A particle in an octomino

· · A · ·
B C D E ·
F · · G H

A to H are unit squares. Bound the lowest eigenvalue λ of the continuum −∇² in the lettered region, with ψ = 0 on its walls. How much does λ rise when one square is removed?

Bounds, including those on each rise, are rounded outwards (lower ones down, upper ones up). Gaps and rises come from the printed bounds.

Enlarging the region lowers λ, so the enclosing 5×3 box gives λ ≥ π²(1/25 + 1/9) ≥ 1.491. Rounding it into a disc of the same area 8 also lowers it (Faber–Krahn), so λ ≥ 2.4048²π/8 ≥ 2.271. Along a wall-to-wall chord of length ℓ, the kinetic energy is at least π²/ℓ² per unit probability. Summed over the axis-parallel chords through a point, 1/ℓ² is 1/16 + 1/4 = 5/16 in B, D and E; 1/4 + 1/4 = 1/2 in G; 1/16 + 1 = 17/16 in C; 1/4 + 1 = 5/4 in A, F and H. So λ ≥ 5π²/16 ≥ 3.084.

The inscribed 4×1 rectangle BCDE gives λ ≤ 17π²/16 ≤ 10.49. A better trial state mixes the normalized ground states of four rectangles, each extended by zero: u₁ on BCDE (4×1, level 10.49), u₂ on AD (1×2, level 12.34), u₃ on BF (1×2, level 12.34) and u₄ on EG (1×2, level 12.34). Where they overlap, (∫uᵢuⱼ, ∫∇uᵢ·∇uⱼ) is (0.347, 1.08) for u₁u₂; (0.144, 0.445) for u₁u₃ and u₁u₄. These are rounded to the safe side, and ψ = 5u₁ + 3u₂ + u₃ + u₄ has ∫ψ² ≥ 49.29 and ∫|∇ψ|² ≤ 439.29, so λ ≤ 8.913.

Hersch's method gives each shared edge its own number p, and adds p∫ψ² over that edge to the energy on one side and −p∫ψ² on the other, which changes nothing in total. Each square then separates into intervals with these Robin coefficients at their ends (∞ at walls), and λ is at least the lowest square's level. The table gives each interval's two coefficients and its ground state, with rounded constants and coordinates measured within the square, and adds up the exact levels, each rounded down.

square | x ends: ground state | y ends: ground state | level ≥
A | (∞, ∞): sin(πx) | (−2, ∞): sinh(1.92(1−y)) | 9.86 − 3.67 = 6.19
B | (∞, −0.6): sin(1.05x) | (2, ∞): sin(2.29(1−y)) | 1.10 + 5.23 = 6.33
C | (0.6, −1.8): cosh(1.85x + 0.34) | (∞, ∞): sin(πy) | −3.41 + 9.86 = 6.45
D | (1.8, −0.1): sin(0.973x + 0.50) | (∞, 2): sin(2.29y) | 0.94 + 5.23 = 6.17
E | (0.1, ∞): sin(1.63(1−x)) | (0.6, ∞): sin(1.88(1−y)) | 2.66 + 3.53 = 6.19
F | (∞, ∞): sin(πx) | (∞, −2): sinh(1.92y) | 9.86 − 3.67 = 6.19
G | (∞, 2): sin(2.29x) | (∞, −0.6): sin(1.05y) | 5.23 + 1.10 = 6.33
H | (−2, ∞): sinh(1.92(1−x)) | (∞, ∞): sin(πy) | −3.67 + 9.86 = 6.19

Hence λ ≥ 6.17, set by D. Subdividing tightens this. Each row below uses the optimal p on its grid for the lower bound, and Rayleigh–Ritz with piecewise biquadratic functions for the upper one. Graded parts grow as 1:3:5:… from both ends.

parts per side | numbers p | functions | lower | upper | gap/upper | time
1 | 7 | 15 | 6.22 | 7.83 | 21% | 4 ms
2 equal | 46 | 93 | 6.81 | 7.71 | 12% | 9 ms
4 equal | 220 | 441 | 7.21 | 7.63 | 5.5% | 20 ms
8 equal | 952 | 1905 | 7.41 | 7.60 | 2.5% | 60 ms
8 graded | 952 | 1905 | 7.491 | 7.584 | 1.2% | 60 ms
16 graded | 3952 | 7905 | 7.553 | 7.580 | 0.36% | 0.3 s

The certificate's 6.17 closes 69% of the gap between the chords' 3.084 and the upper bound 7.580.

Removing a square can only raise λ. The same method encloses the new level, here for six of the squares, favouring the well-occupied ones, beside the (uncertified) probability that each held before. Rises are measured from [7.553, 7.580].

removed | probability | lower | upper | rise
A | 8.8% | 8.537 | 8.579 | 12% to 14%
D, which cuts off A and BCF | 49% | 9.611 | 9.641 | 26% to 28%
E, which cuts off GH | 24% | 9.015 | 9.044 | 18% to 20%
F | 0.1% | 7.549 | 7.594 | at most 0.55%
G, which cuts off H | 9.3% | 8.028 | 8.062 | 5.9% to 6.8%
H | 1.3% | 7.671 | 7.712 | 1.2% to 2.2%